Critical couplings of the well r²e^(−r) + e^(−2r), from Birman–Schwinger traces

In the continuum in three dimensions, H = −∇² − g v(r) (ħ = 1, mass ½), with v(r) = r²e^(−r) + e^(−2r). Bound states with ℓ = 0 appear at couplings g₁ < g₂ < …. Bound the first two from the sums Tₙ = Σⱼ gⱼ⁻ⁿ, then repeat for v multiplied by e^(−r) and for v multiplied by r.

Bounds are rounded outwards (lower ones down, upper ones up). Percentages come from the printed numbers.

At zero energy the reduced radial function obeys f″ = −g v f. Starting from f(∞) = 1, it is regular when the Jost function D(g) = f(0) vanishes. In f = Σ(−g)ⁿfₙ, with f₀ = 1, each fₙ₊₁ is v fₙ integrated twice from infinity. With D = Σ(−g)ⁿdₙ:

v f₀ = r²e^(−r) + e^(−2r)
f₁ = (6 + 4r + r²)e^(−r) + e^(−2r)/4
d₁ = 6 + 1/4 = 25/4 = 6.25
v f₁ = (6r² + 4r³ + r⁴)e^(−2r) + (6 + 4r + 5r²/4)e^(−3r) + e^(−4r)/4
f₂ = (57/8 + 21r/2 + 27r²/4 + 2r³ + r⁴/4)e^(−2r) + (19/18 + 17r/27 + 5r²/36)e^(−3r) + e^(−4r)/64
d₂ = 57/8 + 19/18 + 1/64 = 4721/576 ≈ 8.196181
v f₂ = (57r²/8 + 21r³/2 + 27r⁴/4 + 2r⁵ + r⁶/4)e^(−3r) + (57/8 + 21r/2 + 281r²/36 + 71r³/27 + 7r⁴/18)e^(−4r) + (19/18 + 17r/27 + 89r²/576)e^(−5r) + e^(−6r)/64
f₃ = (10283/2916 + 3983r/486 + 1883r²/216 + 833r³/162 + 191r⁴/108 + r⁵/3 + r⁶/36)e^(−3r) + (9487/9216 + 1573r/1152 + 101r²/128 + 23r³/108 + 7r⁴/288)e^(−4r) + (29041/540000 + 1627r/54000 + 89r²/14400)e^(−5r) + e^(−6r)/2304
d₃ = 10283/2916 + 9487/9216 + 29041/540000 + 1/2304 ≈ 4.610025
d₄ ≈ 1.441331, d₅ ≈ 0.2870157

Decimals are shown rounded, and later steps use unrounded values. D is the determinant Π(1 − g/gⱼ) of a positive kernel, so T₁ = d₁, T₂ = d₁T₁ − 2d₂, and so on by Newton's identities:

T₂ = 625/16 − 4721/288 = 6529/288 ≈ 22.67014
T₃ = 163225/1152 − 118025/2304 + 2150853299/155520000 ≈ 104.2923
T₄ ≈ 651.8270 − 185.8086 + 28.8127 − 5.7653 ≈ 489.0658
T₅ ≈ 2298.799

Positivity means Tₙ^(−1/n) < g₁ < Tₙ₋₁/Tₙ. By Bonferroni's inequalities, the first zero of D cut off at order n is a lower bound for odd n and an upper one for even n. A validated node count gives 0.21266944 < g₁ < 0.21266945, and brackets give each printed bound's relative error, from the middle of that interval.

n | Tₙ^(−1/n) | Tₙ₋₁/Tₙ | zero at order n
1 | 0.160 (25%) | none | 0.160 (25%)
2 | 0.2100 (1.3%) | 0.276 (30%) | 0.229 (7.7%)
3 | 0.21244 (0.11%) | 0.2174 (2.2%) | 0.21183 (0.39%)
4 | 0.212646 (0.011%) | 0.21325 (0.27%) | 0.212706 (0.017%)
5 | 0.2126668 (0.0012%) | 0.212749 (0.037%) | 0.2126683 (0.00054%)

Four traces also define a 2×2 Ritz problem, (T₁ − gT₂)(T₃ − gT₄) = (T₂ − gT₃)², or g² − 3.292128g + 0.6556859 = 0. Its roots G₁ ≈ 0.212941 and G₂ ≈ 3.0792 give g₁ ≤ 0.21295, 2.1 times closer than T₃/T₄, and g₂ ≤ 3.08. Taking G₂⁻⁴ ≈ 0.0111 out of T₄ raises that trace's bound from 0.2126464 to g₁ ≥ 0.2126476, which removes 5.2% of its error. Taking G₁⁻² ≈ 22.054 out of T₂ gives g₂ ≥ 1.27, which is 14% below the node count's g₂ ≈ 1.4844.

For v multiplied by e^(−r):
v f₀ = r²e^(−2r) + e^(−3r)
f₁ = (3/8 + r/2 + r²/4)e^(−2r) + e^(−3r)/9
d₁ = 3/8 + 1/9 = 35/72 ≈ 0.4861111
v f₁ = (3r²/8 + r³/2 + r⁴/4)e^(−4r) + (3/8 + r/2 + 13r²/36)e^(−5r) + e^(−6r)/9
f₂ = (57/2048 + 21r/256 + 27r²/256 + r³/16 + r⁴/64)e^(−4r) + (397/15000 + 71r/2250 + 13r²/900)e^(−5r) + e^(−6r)/324
d₂ = 57/2048 + 397/15000 + 1/324 = 5949689/103680000 ≈ 0.05738512
d₃ ≈ 0.003002526, d₄ ≈ 0.00008831226
T₂ = 1225/5184 − 5949689/51840000 = 6300311/51840000 ≈ 0.1215338
T₃ ≈ 0.059078919 − 0.027895543 + 0.009007578 ≈ 0.04019095
T₄ ≈ 0.01953727 − 0.006974230 + 0.001459561 − 0.0003532490 ≈ 0.01366935
Then g² − 38.28734g + 103.6824 = 0, so 2.92461 ≤ g₁ ≤ 2.9327 and, from T₂, 13.7 ≤ g₂ ≤ 35.4.

For v multiplied by r:
v f₀ = r³e^(−r) + r e^(−2r)
f₁ = (24 + 18r + 6r² + r³)e^(−r) + (1/4 + r/4)e^(−2r)
d₁ = 24 + 1/4 = 97/4 = 24.25
v f₁ = (24r³ + 18r⁴ + 6r⁵ + r⁶)e^(−2r) + (24r + 18r² + 25r³/4 + 5r⁴/4)e^(−3r) + (r/4 + r²/4)e^(−4r)
f₂ = (1683/16 + 171r + 1053r²/8 + 123r³/2 + 141r⁴/8 + 3r⁵ + r⁶/4)e^(−2r) + (956/243 + 1169r/162 + 71r²/18 + 115r³/108 + 5r⁴/36)e^(−3r) + (7/512 + r/32 + r²/64)e^(−4r)
d₂ = 1683/16 + 956/243 + 7/512 = 13578181/124416 ≈ 109.1353
d₃ ≈ 202.7531, d₄ ≈ 205.2163
T₂ = 9409/16 − 13578181/62208 = 23004011/62208 ≈ 369.7918
T₃ = 2231389067/248832 − 1317083557/497664 + 113515802144263/186624000000 ≈ 6929.180
T₄ ≈ 168032.61 − 40357.35 + 4916.76 − 820.87 ≈ 131771.2
Then g² − 0.8862367g + 0.04379640 = 0, so 0.0524863 ≤ g₁ ≤ 0.052533 and, from T₂, 0.366 ≤ g₂ ≤ 0.834.

In these two cases node counts give g₁ ≈ 2.92534 and 0.0524894, and g₂ ≈ 16.429 and 0.42029, so g₂/g₁ goes from 6.98 to 5.62 and 8.01. Bargmann's 1/T₁ now falls short of g₁ by 30% and 21%, and T₂^(−1/2) by 1.9% and 0.93%.